Quantum bond vibrations in a C₁₂H₁₀⁻ skeleton with one five-membered ring and one six-membered ring

In a Su–Schrieffer–Heeger model without Coulomb terms, 13 π electrons in all, each of spin ½, move on 12 carbon atoms, bonded along 1–2–3–4–5–6–7–8–9–10–11–3, 2–12, 5–9. The one-electron matrix h has −t on each of the 13 bonds, and each t is the coordinate of its own untruncated oscillator, with the potential (t − 1)²/κ and the quantum ω. In units of an unstrained bond's hopping, κ = 0.5 and ω = 0.1. Enclose the ground energy E, counted from the free oscillators' zero-point energy.

Bounds are rounded outwards (lower ones down, upper ones up), and both terms of a bond's energy are rounded so as to lower it. The tables' gaps come from the printed numbers.

At t = 1, det(x + h) = x(x⁵ − x⁴ − 4x³ + 3x² + 3x − 1)(x⁶ + x⁵ − 8x⁴ − 7x³ + 15x² + 7x − 8). The occupied Hückel levels are −2.375, −1.919, −1.310, −1.117, −0.677, −0.285, 0, the last singly, which give −15.366. A Lewis structure that doubles 2–3, 4–5, 6–7, 8–9, 10–11, at t = 1.5, gives E ≤ −5·2.5 = −12.5.

At any geometry the electrons' energy is at least −tr|X| + μ, with X = h − μ, and tr|X| ≤ tr(A + XA⁻¹X)/2 for every matrix A > 0. That is quadratic in the t's, so H lies above a set of softened harmonic oscillators. For μ = 0 and a diagonal A, each atom adds −A/2. A bond gains −ct², with c the mean of 1/A on its two atoms, and its ground energy is −c/(1 − κc) + (ω/2)(√(1 − κc) − 1).
A = 2, as in McClelland's bound, gives E ≥ −12·1 − 13(0.6667 + 0.0067) = −20.7542. Better, take A = 1.4 on the two atoms with one bond, 1.9 on the six atoms with two bonds and 2.3 on the four atoms with three bonds:
two bonds of type 1–3: c = 185/322, 1 − κc = 459/644, energy −0.8062 − 0.0078
three bonds of type 2–2: c = 10/19, 1 − κc = 14/19, energy −0.7143 − 0.0071
six bonds of type 2–3: c = 210/437, 1 − κc = 332/437, energy −0.6326 − 0.0065
two bonds of type 3–3: c = 10/23, 1 − κc = 18/23, energy −0.5556 − 0.0058
So E ≥ −(2·1.4 + 6·1.9 + 4·2.3)/2 − 2·0.814 − 3·0.7214 − 6·0.6391 − 2·0.5614 = −20.4496.

From above, relaxing the bonds to t = 1 + κp, with p the bond order, moves the levels to −3.05, −2.45, −1.76, −1.48, −0.88, −0.40, 0, at an elastic cost of 2.347. From the unrounded levels, that determinant gives E ≤ −17.704, and mixing in states with one phonon and one electron–hole pair gives E ≤ −17.738 (20 ms). The tables give upper minus lower bound relative to the upper bound's gain over Hückel, here 2.372. The choice A = |X|, with μ at the Fermi level, makes the inequality exact at one geometry, but here μ lies on the half-filled level, so |X| is singular. The first two rows are worked above, and the last bound is a separate certificate with a full matrix A.
A | E ≥ | gap
a number | −20.7542 | 127%
by number of bonds | −20.4496 | 114%
optimized (90 ms) | −18.019 | 12%

The optimized A leaves frequencies of 0.15, 0.67, 0.71, 0.73, 0.75, 0.79, 0.81, 0.82, 0.84, 0.85, 0.86, 0.88, 0.88 times ω. Against the determinant it loses 0.315, 48% of that in the potential's minimum and 52% in zero-point energy, while the phonon admixture gains 0.034. Uncertified:
bonds | relaxed t | mean t in the lower bound
1–2, 2–12, 6–7, 7–8 | 1.33 | 1.33
2–3 | 1.16 | 1.16
3–4 | 1.35 | 1.35
3–11 | 1.27 | 1.27
4–5 | 1.27 | 1.28
5–6 | 1.28 | 1.28
5–9 | 1.24 | 1.24
8–9 | 1.29 | 1.28
9–10 | 1.26 | 1.27
10–11 | 1.38 | 1.37

one change | range of relaxed t | E ≥, optimized A | E ≤ | gap
ω = 0.03 | as above | −17.902 | −17.715 | 8.0%
ω = 0.3 | as above | −18.327 | −17.796 | 22%
ω = 0.5 | as above | −18.607 | −17.846 | 31%
ω = 1 | as above | −19.240 | −17.945 | 50%
κ = 0.1 | 1.03 to 1.07 | −15.922 | −15.840 | 17%
κ = 0.2 | 1.07 to 1.15 | −16.449 | −16.315 | 14%
κ = 0.3 | 1.10 to 1.22 | −16.974 | −16.789 | 13%
κ = 1.2 | 1.33 to 1.95 | −21.687 | −21.066 | 11%
κ = 1.5 | 1.38 to 2.21 | −23.270 | −22.498 | 11%